Density-matrix conditions for a truncated tetrahedron in the extended Hubbard model

The 12 sites have one orbital each, and the 18 bonds are 1–2–…–12, 1–3, 1–10, 2–7, 4–12, 5–12, 6–8 and 9–11. The Hamiltonian is H = −t Σ hᵢⱼ + U Σ nᵢ↑nᵢ↓ + V Σ (nᵢ − 1)(nⱼ − 1), where hᵢⱼ = Σσ (c†ᵢσ cⱼσ + h.c.) hops along a bond. Here t = 1, U = 6 and V = 2 on the bonds, so energies are in units of t.

We bound E₀, the lowest energy of this finite lattice model with 12 electrons and any spin, by minimizing ⟨H⟩ under conditions that every two-electron density matrix obeys. The dual solutions are verified in interval arithmetic.

Bounds are rounded outwards (lower ones down, upper ones up, after a tiny safety margin that can shift even round values). Gaps, gains and their percentages come from the printed numbers.

The one-electron levels are −3, −2 (three times), 0 (twice), 1 (three times) and 2 (three times), so 12 free electrons close a shell below a gap of 1.000. The best determinant found, which breaks spin symmetry with |n↑ − n↓| up to 0.78, gives E₀ ≤ −6.563 and a Lanczos vector of spin 0 over 853,776 determinants gives E₀ ≤ −8.534, a correlation energy of 1.971.

Averaged over spin rotations and the 24 permutations of the sites that preserve H, the one- and two-electron density matrices have 268 distinct entries, which fix ⟨H⟩ and are tied by ⟨Σnᵢ⟩ = 12 and ⟨c†c(Σnᵢ − 12)⟩ = 0. Condition D asks for ⟨A†A⟩ ≥ 0 for every combination A of products cc, which gives blocks of 78 singlet and 66 triplet pairs. Alone, it lets all 66 electron pairs take the ground state of two electrons with the one-body terms divided by 11, after the products of charges are expanded. That energy is at least −1.5681 for a singlet and −1.5167 for a triplet, so E₀ ≥ 36 + 66×(−1.5681) = −67.4946. This puts 8.32 electrons in one orbital.

Q does the same for c†c†, and G for c†c less a constant, with 144 charge and 144 spin operators. T1 and T2 ask for ⟨A†A + AA†⟩ ≥ 0 with A made of ccc or of c†cc, in which three-electron terms cancel. Here their terms lie on at most two sites or on one of the 28 connected triples. Symmetry splits the blocks further.

conditions | largest block | seconds | E₀ ≥ | gap/correlation energy
DQ | 24 | 0.2 | −36.001 | 1394%
DG | 36 | 0.9 | −9.850 | 67%
DQG | 36 | 1 | −9.705 | 59%
DQG + T1 | 47 | 1.4 | −9.552 | 52%
DQG + T2 terms within a bond | 36 | 1.4 | −9.705 | 59%
DQG + T2 terms on any two sites | 102 | 4.0 | −9.563 | 52%
DQG + T1 + T2 | 144 | 6.7 | −9.289 | 38%

The optima found violate the missing conditions by these lowest eigenvalues, for A with a unit vector of coefficients over distinct products of spin orbitals.

optimum | Q (singlet, triplet) | G (charge, spin) | T1 (spin ½, 3/2) | T2 (spin ½, 3/2)
D | −3.8, −3.8 | −15, −42 | −2.6, −1.6 | −13, −12
DQ | imposed | −1.7, −1.5 | −0.50, −0.50 | −1.7, −1.5
DG | −0.061, −0.024 | imposed | −0.031, −0.0046 | −0.046, −0.037
DQG | imposed | imposed | −0.022, −0.0022 | −0.041, −0.031
DQG + T1 | imposed | imposed | imposed | −0.025, −0.025

A most violated T2 operator at the DQG optimum has 0%, 80% and 20% of its weight on one, two and three sites. Of the 0.416 that T1 and T2 gain together, T1 alone brings 37% and T2 within bonds 0%. Taking one block out of DQG lowers its unrounded bound by 26.295 for G's charge block, 0.485 for G's spin block, 0.097 for D's singlets, 0.097 for Q's singlets, 0.026 for Q's triplets and 0.010 for D's triplets. Some of the uncertified optimal moments compare with the symmetry-averaged trial state's as follows.

moment | DQ | DQG | all five | trial state
⟨n₁↑n₁↓⟩ | 0.000 | 0.111 | 0.125 | 0.127
⟨h₁₂⟩ | 0.000 | 0.703 | 0.693 | 0.624
⟨h₁,₁₀⟩ | 0.000 | 1.037 | 1.092 | 1.182
⟨S₁·S₂⟩ | 0.000 | −0.149 | −0.131 | −0.109
⟨S₁·S₁₀⟩ | 0.000 | −0.318 | −0.333 | −0.386
natural occupation 5 | 1.000 | 1.549 | 1.543 | 1.606
natural occupation 6 | 1.000 | 1.549 | 1.543 | 1.606
natural occupation 7 | 1.000 | 0.337 | 0.326 | 0.300
natural occupation 8 | 1.000 | 0.337 | 0.326 | 0.300

As the electron number N varies, the first three rungs give these lower bounds.

N | best determinant | trial spin | E₀ ≤ | DQ | DG | DQG | last gap/correlation energy
8 | −10.850 | 0 | −12.872 | −19.669 | −13.347 | −13.346 | 23%
9 | −10.771 | 1/2 | −12.870 | −24.077 | −14.043 | −14.026 | 55%
10 | −10.110 | 1 | −12.168 | −28.106 | −13.676 | −13.647 | 72%
11 | −8.556 | 1/2 | −10.640 | −32.063 | −12.325 | −12.268 | 78%
12 | −6.563 | 0 | −8.534 | −36.001 | −9.850 | −9.705 | 59%
13 | −2.136 | 1/2 | −3.968 | −27.001 | −6.035 | −5.661 | 92%
14 | 2.757 | 0 | 1.193 | −17.428 | −1.066 | −0.385 | 101%